Three lower bounds compared for a linear rotor in an axial field

(a) A linear rotor has H = L² + V with V = cos²θ + cos⁴θ, in units of its rotational constant. E₀ is its lowest energy. Bound E₀ by a solvable potential, by a factorization and by Temple's inequality.
(b) As in (a), with V = cos²θ + 2 cos⁴θ.

Bounds are rounded outwards (lower ones down, upper ones up), and energy variances are rounded up. Gaps, percentages and ratios of misses come from the rounded numbers as printed.

(a) The ground state has no node, so work among functions of θ alone. Here ∇²ψ = ψ″ + ψ′ cot θ, with weight sin θ. With c = cos θ ∈ [−1, 1], V = c⁴ + c².

Without V, level n is n(n + 1). Since
  V = c⁴ + c² ≥ 0
min–max gives E₀ ≥ 0.

For real W(θ), integrating ‖ψ′ + Wψ‖² by parts gives H = A†A + U, with A = d/dθ + W and U = V + div W − W², where div W = W′ + W cot θ. As A†A ≥ 0, E₀ ≥ inf U, and a number lies under U if the difference can be written with no negative term. With W = (bc³ + ac) sin θ, U = b²c⁸ + (2ab − b²)c⁶ + (a² − 2ab + 5b + 1)c⁴ + (−a² + 3a − 3b + 1)c² − a, and inf U is largest near a = −0.480 and b = −0.247. For W = (−6c³/25 − 12c/25) sin θ,
  div W = −6c⁴/5 − 18c²/25 + 12/25 and W² = −36c⁸/625 − 108c⁶/625 + 144c²/625
  U = 36c⁸/625 + 108c⁶/625 − c⁴/5 + 31c²/625 + 12/25
  U − 479/1000 = c²(c² − 1/2)²(36c²/625 + 144/625) + (2/125)(c² − 1/4)² ≥ 0
so E₀ ≥ 479/1000 = 0.479.

Let E₁ be the next level in this sector. Without V, level n is n(n + 1). Since
  V = c⁴ + c² ≥ 0
min–max gives E₁ ≥ 2. If E₁ ≥ ρ, then (H − E₀)(H − ρ) ≥ 0, so a state of mean energy η < ρ and variance σ² gives Temple's bounds η − σ²/(ρ − η) ≤ E₀ ≤ η.

For ψ = 1 − c²/4, Hψ = −c⁶/4 + 3c⁴/4 − c²/2 + 1/2. Averaging over the normalized measure, ⟨cⁿ⁺²⟩/⟨cⁿ⟩ = (n + 1)/(n + 3) and odd moments vanish, so ⟨c²⟩ = 1/3, ⟨c⁴⟩ = 1/5, ⟨c⁶⟩ = 1/7, ⟨c⁸⟩ = 1/9, ⟨c¹⁰⟩ = 1/11 and ⟨c¹²⟩ = 1/13. Then
  ‖ψ‖² = ⟨c⁴/16 − c²/2 + 1⟩ = 1/80 − 1/6 + 1 = 203/240
  (ψ, Hψ) = ⟨c⁸/16 − 7c⁶/16 + 7c⁴/8 − 5c²/8 + 1/2⟩ = 1/144 − 1/16 + 7/40 − 5/24 + 1/2 = 37/90
  ‖Hψ‖² = ⟨c¹²/16 − 3c¹⁰/8 + 13c⁸/16 − c⁶ + c⁴ − c²/2 + 1/4⟩ = 1/208 − 3/88 + 13/144 − 1/7 + 1/5 − 1/6 + 1/4 = 36301/180180
so η = (37/90)/(203/240) = 296/609 and σ² = (36301/180180)/(203/240) − (296/609)² < 0.00196. Thus E₀ ≥ 296/609 − 0.00196/(2 − 296/609) > 0.48474.

So 0.48474 ≤ E₀ ≤ 0.48605, a gap of 0.27% of the zero-point energy. Numerically (uncertified) E₀ ≈ 0.485873. On the same scale the lower bounds 0.00000, 0.47900 and 0.48474 miss it by 100%, 1.4% and 0.23%, and the upper by 0.036%. Here Temple's inequality comes 0.006873/0.001133 ≈ 6.1 times closer than the factorization.

(b) With c = cos θ ∈ [−1, 1], V = 2c⁴ + c².

Without V, level n is n(n + 1). Since
  V = 2c⁴ + c² ≥ 0
min–max gives E₀ ≥ 0.

With W = (bc³ + ac) sin θ, U = b²c⁸ + (2ab − b²)c⁶ + (a² − 2ab + 5b + 2)c⁴ + (−a² + 3a − 3b + 1)c² − a, and inf U is largest near a = −0.622 and b = −0.470. For W = (−c³/2 − 31c/50) sin θ,
  div W = −5c⁴/2 − 9c²/25 + 31/50 and W² = −c⁸/4 − 37c⁶/100 + 589c⁴/2500 + 961c²/2500
  U = c⁸/4 + 37c⁶/100 − 1839c⁴/2500 + 639c²/2500 + 31/50
  U − 31/50 = c²(c² − 3/5)²(c²/4 + 109/200) + (1/8)c²(c² − 429/625)² + 198c²/390625 ≥ 0
so E₀ ≥ 31/50 = 0.62.

Without V, level n is n(n + 1). Since
  V = 2c⁴ + c² ≥ 0
min–max gives E₁ ≥ 2.

For ψ = 1 − 3c²/8, (H − 1)ψ = −3c⁶/4 + 13c⁴/8 − 7c²/8 − 1/4. Averaging over the normalized measure, ⟨cⁿ⁺²⟩/⟨cⁿ⟩ = (n + 1)/(n + 3) and odd moments vanish, so ⟨c²⟩ = 1/3, ⟨c⁴⟩ = 1/5, ⟨c⁶⟩ = 1/7, ⟨c⁸⟩ = 1/9, ⟨c¹⁰⟩ = 1/11 and ⟨c¹²⟩ = 1/13. Then
  ‖ψ‖² = ⟨9c⁴/64 − 3c²/4 + 1⟩ = 9/320 − 1/4 + 1 = 249/320
  (ψ, (H − 1)ψ) = ⟨9c⁸/32 − 87c⁶/64 + 125c⁴/64 − 25c²/32 − 1/4⟩ = 1/32 − 87/448 + 25/64 − 25/96 − 1/4 = −95/336
  ‖(H − 1)ψ‖² = ⟨9c¹²/16 − 39c¹⁰/16 + 253c⁸/64 − 79c⁶/32 − 3c⁴/64 + 7c²/16 + 1/16⟩ = 9/208 − 39/176 + 253/576 − 79/224 − 3/320 + 7/48 + 1/16 = 77257/720720
so η = 1 + (−95/336)/(249/320) = 3329/5229 and σ² = (77257/720720)/(249/320) − (1900/5229)² < 0.00574. Thus E₀ ≥ 3329/5229 − 0.00574/(2 − 3329/5229) > 0.6324.

So 0.6324 ≤ E₀ ≤ 0.6367, a gap of 0.68% of the zero-point energy. Numerically (uncertified) E₀ ≈ 0.63607. On the same scale the lower bounds 0.0000, 0.6200 and 0.6324 miss it by 100%, 2.5% and 0.58%, and the upper by 0.099%. Here Temple's inequality comes 0.01607/0.00367 ≈ 4.4 times closer than the factorization.